Replacing the long-range repulsion in a 14-dot piece of the square lattice by a short-range lower bound

The dots, with one orbital each, lie on a square grid:

 1   2   3   4       5   6
         7   8   9  10  11
            12  13  14

The 17 nearest-neighbour bonds are 1–2–3–4, 5–6, 7–8–9–10–11, 12–13–14, 3–7, 4–8, 5–10, 6–11, 8–12, 9–13 and 10–14. The Hamiltonian is H = −t Σ hᵢⱼ + U Σ nᵢ↑nᵢ↓ + Σ Vᵢⱼnᵢnⱼ, where hᵢⱼ = Σσ (c†ᵢσ cⱼσ + h.c.) hops along a bond. Here t = 1 and U = 20, so energies are in units of t. The last sum has each pair of dots once. At r spacings apart, Vᵢⱼ is 8/r rounded to 0.01.

E₀ is the lowest energy of this finite extended Hubbard model with three electrons. How much of the repulsion can a short-range model keep, while staying below it as an operator?

Bounds are rounded outwards (lower ones down, upper ones up), and the uniform repulsion W is rounded down. Errors come from the printed numbers.

Up to one-body terms the repulsion is ½Σᵢⱼ Vᵢⱼnᵢnⱼ, with Vᵢᵢ = U. Some of its rows are:
dot 1: 20.00, 8.00, 4.00, 2.67, 1.60, 1.33, 3.58, 2.53, 1.94, 1.57, 1.32, 2.22, 1.79, 1.49
dot 2: 8.00, 20.00, 8.00, 4.00, 2.00, 1.60, 5.66, 3.58, 2.53, 1.94, 1.57, 2.83, 2.22, 1.79
dot 3: 4.00, 8.00, 20.00, 8.00, 2.67, 2.00, 8.00, 5.66, 3.58, 2.53, 1.94, 3.58, 2.83, 2.22
dot 4: 2.67, 4.00, 8.00, 20.00, 4.00, 2.67, 5.66, 8.00, 5.66, 3.58, 2.53, 4.00, 3.58, 2.83
dot 5: 1.60, 2.00, 2.67, 4.00, 20.00, 8.00, 2.53, 3.58, 5.66, 8.00, 5.66, 2.83, 3.58, 4.00
dot 6: 1.33, 1.60, 2.00, 2.67, 8.00, 20.00, 1.94, 2.53, 3.58, 5.66, 8.00, 2.22, 2.83, 3.58

Put xᵢ = nᵢ − ρᵢ, with ρ = (0.63, 0.32, 0.06, 0.04, 0.14, 0.46, 0.04, 0.22, 0.11, 0.1, 0.3, 0.28, 0.24, 0.06) rounded from the density of H's numerical ground state, so that Σxᵢ = 0; all eigenvalues below are on such neutral vectors. If V − W is positive semidefinite on them, dropping ½x·(V − W)x can only lower the energy. This is Onsager's argument, and it leaves the repulsion W and a one-body potential. The simpler model's ground state, tried in the full H, also gives an upper bound. A uniform on-site W can be as large as V's least eigenvalue, 8.636, whose charge pattern is (0.04, −0.03, 0.12, −0.13, −0.12, 0.11, −0.16, 0.46, −0.46, 0.45, −0.15, −0.25, 0.37, −0.25). With W = 8.63, the dropped term's mean in H's numerical ground state is spread over V's eigenvectors as follows.

eigenvalue v | ⟨x²⟩ along it | ½(v − 8.63)⟨x²⟩
8.636 | 0.1592 | 0.0005
9.217 | 0.1432 | 0.042
9.740 | 0.2332 | 0.129
10.564 | 0.2344 | 0.227
11.719 | 0.2393 | 0.370
12.302 | 0.1972 | 0.362
13.597 | 0.2039 | 0.506
13.715 | 0.1513 | 0.385
16.015 | 0.1328 | 0.490
16.889 | 0.1408 | 0.581
21.106 | 0.0820 | 0.512
26.698 | 0.0264 | 0.238
35.498 | 0.0232 | 0.312

A small semidefinite program then chooses, for each of three ranges, a W that is positive semidefinite on neutral vectors and makes that mean nearly least, and V − W ⪰ 0 is checked exactly after rounding. The longest-ranged W is not shown. The table has each entry where some W isn't 0.

dot or pair | V | W on-site | W up to one bond
1 | 20.00 | 12.65 | 17.42
2 | 20.00 | 9.97 | 14.86
3 | 20.00 | 5.25 | 10.95
4 | 20.00 | 9.83 | 14.38
5 | 20.00 | 9.73 | 13.12
6 | 20.00 | 10.15 | 15.59
7 | 20.00 | 12.57 | 9.11
8 | 20.00 | 7.17 | 12.83
9 | 20.00 | 9.09 | 10.59
10 | 20.00 | 6.62 | 10.78
11 | 20.00 | 10.70 | 13.59
12 | 20.00 | 11.30 | 14.24
13 | 20.00 | 7.94 | 13.40
14 | 20.00 | 9.92 | 11.48
1–2 | 8.00 | 0 | 4.45
2–3 | 8.00 | 0 | 1.98
3–4 | 8.00 | 0 | 2.39
3–7 | 8.00 | 0 | 0.39
4–8 | 8.00 | 0 | 2.89
5–6 | 8.00 | 0 | 2.82
5–10 | 8.00 | 0 | 1.36
6–11 | 8.00 | 0 | 3.00
7–8 | 8.00 | 0 | 1.59
8–9 | 8.00 | 0 | 1.50
8–12 | 8.00 | 0 | 2.20
9–10 | 8.00 | 0 | 1.78
9–13 | 8.00 | 0 | 1.27
10–11 | 8.00 | 0 | 0.87
10–14 | 8.00 | 0 | 0.84
12–13 | 8.00 | 0 | 2.73
13–14 | 8.00 | 0 | 2.58

Each interacting model's energy is certified by Cholesky factorization in every spin sector, in about 0.2 s. The best determinant found, with Sᶻ = 3/2, gives 1.7492, which is 0.0752 above the last row's upper bound. Errors are measured from that bound, as shares of this correlation energy.

W | largest eigenvalue of V − W | dropped term's mean in H's state | Σ⟨nᵢ↑nᵢ↓⟩ in the simpler model | E₀ ≥ | E₀ ≤ | lower bound's error
none (Hartree) | 35.50 | 12.642 | 0.32 | −21.9745 | 11.4906 | 31447%
uniform on-site | 26.87 | 4.155 | 0.03 | −5.8157 | 6.9647 | 9960%
on-site | 26.36 | 3.013 | 0.06 | −5.0193 | 7.2759 | 8901%
up to one bond | 19.21 | 1.007 | 0.003 | 0.0262 | 2.9851 | 2191%
up to two bonds | 12.64 | 0.415 | 0.0006 | 1.2086 | 1.7404 | 619%
all of V | 0.00 | 0.000 | 0.0003 | 1.6739 | 1.6740 | –

A lower bound loses the dropped mean plus whatever the simpler model gains by relaxing: in the row “on-site”, 3.013 + 3.6803 = 6.6933. Cutting V off in the fluctuations x, while keeping the one-body potential, isn't safe. Taking U alone or U and the bonds' Vᵢⱼ as W leaves least eigenvalues of −11.36 and −10.11 in V − W, and gives energies of about 7.771 and 2.905, both above E₀.